Extinction rate of a population with double branching, hopping and drift

Each site of an infinite chain is empty (0) or holds a particle (1). Strings of adjacent sites change as follows:
1 → 0 at rate 1
010 → 111 at rate 0.25
10 → 01 and 01 → 10 at rate 2 each
01 → 10 at rate 0.25
Bound the gap α above the empty state: the supremum of the rates at which the mean particle number decays exponentially from every finite start.

Bounds are rounded outwards (lower ones down, upper ones up). Percentages come from the printed bounds.

Let [w] count the occurrences of a pattern w, with * for any site, and let a prime denote the expected rate of change. Empty sites can be eliminated, as in [10] = [1] − [11]. Then
[1]′ = −0.5[1] − [11] + 0.5[111]
[11]′ = 0.5[1] − 7.25[11] + 4.75[1*1] − 0.25[1*11] − 0.25[11*1] + 0.5[1111]

Lower bounds. These equations need not close. It is enough to find a combination F, at least a multiple of the particle number, with F′ ≤ −γF in every finite configuration; then α ≥ γ.
- F = [1] has F′ = −0.5[1] − [11] + 0.5[111]. On the configurations 1, 11, 101, 111, 1001, 1011, 1101, 1111, −F′/F is 0.50, 1.00, 0.50, 1.00, 0.50, 0.83, 0.83, 1.00. In general −F′ − 0.5F = 0.5[11] + 0.5[011] ≥ 0, so α ≥ 0.5.
- F = 20[1] − 3[11] = 17[1] + 3[01] has F′ = −11.5[1] + 1.75[11] − 14.25[1*1] + 10[111] + 0.75[1*11] + 0.75[11*1] − 1.5[1111]. On the configurations 1, 11, 101, 111, 1001, 1011, 1101, 1111, −F′/F is 0.58, 0.57, 0.93, 0.65, 0.58, 0.81, 0.81, 0.69. In general −F′ − 0.57F = 0.08[1] + 0.02[010] + 12.75[101] + 4.23[111] + 0.75[0101] + 0.75[1010] ≥ 0, so α ≥ 0.57.

Upper bounds. Ending the process once its particles span more than 3 sites only speeds the decay. The shapes 1, 11, 101, 111 then have the generator G = [[−1.25,0,0,0.25], [2,−6.25,4.25,0], [2,4.25,−11,0], [0,2,1,−7.25]]. The vector f = (14, 12, 8, 5) has −Gf = (16.25, 13, 9, 4.25) ≤ 1.17f, so α ≤ 1.17. Widths 2, 4, 6, 9, 12 with f optimized give 1.25, 1.03, 0.832, 0.710, 0.668 (the last in 5 s).

An F with F′ ≥ −γF likewise gives α ≤ γ. Linear programs over the patterns up to each length, verified in integers, give:
length | α ≥ | α ≤ | seconds
1 | 0.500 | 1.00 | 0.2
2 | 0.574 | 0.955 | 0.2
3 | 0.612 | 0.862 | 0.2
4 | 0.630 | 0.795 | 0.3
5 | 0.637 | 0.743 | 0.4
6 | 0.641 | 0.710 | 0.8
8 | 0.643 | 0.674 | 13

So 0.643 ≤ α ≤ 0.668, a width of 3.7% of the upper bound. Counts of single sites reach 75% of the upper bound.